Lower bounds from smaller clusters, for charges (−1, +5, −1, −1, −2) of masses (3, 1, 1, 1, 1)

Five point charges move in continuous three-dimensional space, with H = Σ pᵢ²/2mᵢ + Σᵢ<ⱼ qᵢqⱼ/rᵢⱼ and ħ = 1. Particles 1 to 5 have charges −1, +5, −1, −1, −2 and masses 3, 1, 1, 1, 1. E is the bottom of the spectrum, at zero total momentum, with identical particles symmetric in space. Labels such as 12 name groups of particles. Bound E by splitting H.

Bounds are rounded outwards (lower ones down, upper ones up). Gaps, and percentages of them, come from the printed numbers.

If H is split into pieces, E is at least the sum of their ground energies. An attraction −g/r with kinetic energy νk²/2, where the momentum k is conjugate to the separation, has the ground energy −g²/(2ν). An isolated pair has ν = 1/mᵢ + 1/mⱼ:
attracting pairs | g | ν | energy alone
12 | 5 | 4/3 | −9.375
23, 24 | 5 | 2 | −6.25
25 | 10 | 2 | −25

Drop the repulsions (13, 14, 15, 34, 35, 45) and divide each particle's kinetic energy equally among its attractions. Rounded down, the pairs get ν₁₂ = 7/12; ν₂₃ = ν₂₄ = ν₂₅ = 1.25, so E ≥ −½[25/(7/12) + 2 × 25/1.25 + 100/1.25] ≥ −81.43. Better, particle 2 gives 0.44 to 12 and 0.56 to 25. Then ν₁₂ = 0.7733; ν₂₃ = ν₂₄ = 1; ν₂₅ = 1.56, and E ≥ −½[25/0.7733 + 2 × 25/1 + 100/1.56] ≥ −73.22.

At zero total momentum p₁ can be eliminated, and any combination Σcₙpₙ with cⱼ − cᵢ = 1 (and c₁ = 0) is conjugate to the separation of i and j. A semidefinite program picks
k₁₂ = p₂ + 0.57p₃ + 0.57p₄ + 0.71p₅, ν₁₂ = 1.003
k₂₃ = −0.19p₂ + 0.81p₃ − 0.06p₅, ν₂₃ = 1.524
k₂₄ = −0.19p₂ + 0.81p₄ − 0.06p₅, ν₂₄ = 1.524
k₂₅ = −0.34p₂ + 0.66p₅, ν₂₅ = 1.854
To three decimals, Σνk² is 1.327p₂² + 1.326p₃² + 1.326p₄² + 1.324p₅² + 0.674p₂·p₃ + 0.674p₂·p₄ + 0.662p₂·p₅ + 0.652p₃·p₄ + 0.664p₃·p₅ + 0.664p₄·p₅, and twice the kinetic energy is 1.333p₂² + 1.333p₃² + 1.333p₄² + 1.333p₅² + 0.667p₂·p₃ + 0.667p₂·p₄ + 0.667p₂·p₅ + 0.667p₃·p₄ + 0.667p₃·p₅ + 0.667p₄·p₅. Unrounded, the latter minus the former is positive semidefinite. So E ≥ −½[25/1.003 + 2 × 25/1.524 + 100/1.854] ≥ −55.84.

A triple can also keep part of a repulsion. Each takes a positive part of the kinetic form, which fixes its three ν (rounded here, with their shares of the isolated values; the rest of each is spent in triples that lack that pair). Its energy is at least inf (hφ)/φ for its Hamiltonian h and any φ > 0 (Barta). Here log φ is a polynomial of 255 terms in compactified distances, and Bernstein expansions verify the infimum. With optimized shares:
123 (and likewise 124): potential −1.025/r₁₂ − 1.45/r₂₃ + 1/r₁₃, with ν₁₂ = 0.2656 (20%), ν₂₃ = 0.5615 (28%), ν₁₃ = 0.2417 (18%). Its pair 12 alone would have −1.978, and the triple is above −2.409.
125: potential −2.95/r₁₂ − 5/r₂₅ + 2/r₁₅, with ν₁₂ = 0.6942 (52%), ν₂₅ = 0.9890 (49%), ν₁₅ = 0.4749 (36%). Its pair 25 alone would have −12.64, and the triple is above −14.587.
234: potential −1.1/r₂₃ − 1.1/r₂₄ + 1/r₃₄, with ν₂₃ = 0.4615 (23%), ν₂₄ = 0.4615 (23%), ν₃₄ = 0.3820 (19%). Its pair 23 alone would have −1.311, and the triple is above −1.467.
235 (and likewise 245): potential −2.45/r₂₃ − 2.5/r₂₅ + 2/r₃₅, with ν₂₃ = 0.7003 (35%), ν₂₅ = 0.4969 (25%), ν₃₅ = 0.4637 (23%). Its pair 25 alone would have −6.289, and the triple is above −6.705.
So E ≥ −2 × 2.409 − 14.587 − 1.467 − 2 × 6.705 ≥ −34.29.

From above, 300 correlated Gaussians give E ≤ −33.38, in ball arithmetic. Relative to that energy:
pieces | E ≥ | gap | seconds
pairs, equal shares | −81.43 | 144% | –
pairs, tuned shares | −73.22 | 119% | –
pairs, mixed momenta | −55.84 | 67% | 0.02
triples | −34.29 | 2.7% | 77
Thus −34.29 ≤ E ≤ −33.38, from the row for triples. Triples close 96% of the gap that pairs leave.

The rest is uncertified. The triples' own trial energies add up to −34.17, so up to about 13% of their gap comes from bounding them, and the rest from the splitting. With the repulsions dropped, the best triples would give about −54.8. In the Gaussian state the repulsion is 2.68 (13, 14), 5.44 (15), 0.906 (34) and 5.56 (35, 45), or 65% of the pairs' gap of 22.46. Each triple's mean in that state exceeds its bound. The last column is the loss, relative to |E|, of the best splitting without that triple and its copies.
triple | mean | excess, over all copies | loss without it
123 (×2) | −2.290 | 0.238 | 9.6%
125 | −14.389 | 0.198 | 19%
234 | −1.363 | 0.104 | 3.0%
235 (×2) | −6.528 | 0.354 | 22%

The relaxations' optimal ⟨1/r⟩, beside the Gaussian state's:
pairs | coupling | pairs' optimum | triples' optimum | Gaussians
12 | −5 | 4.99 | 3.5 | 3.49
13, 14 | +1 | dropped | 1.3 | 1.34
15 | +2 | dropped | 2.6 | 2.72
23, 24 | −5 | 3.28 | 1.7 | 1.54
25 | −10 | 5.39 | 4.8 | 4.85
34 | +1 | dropped | 0.86 | 0.906
35, 45 | +2 | dropped | 1.4 | 1.39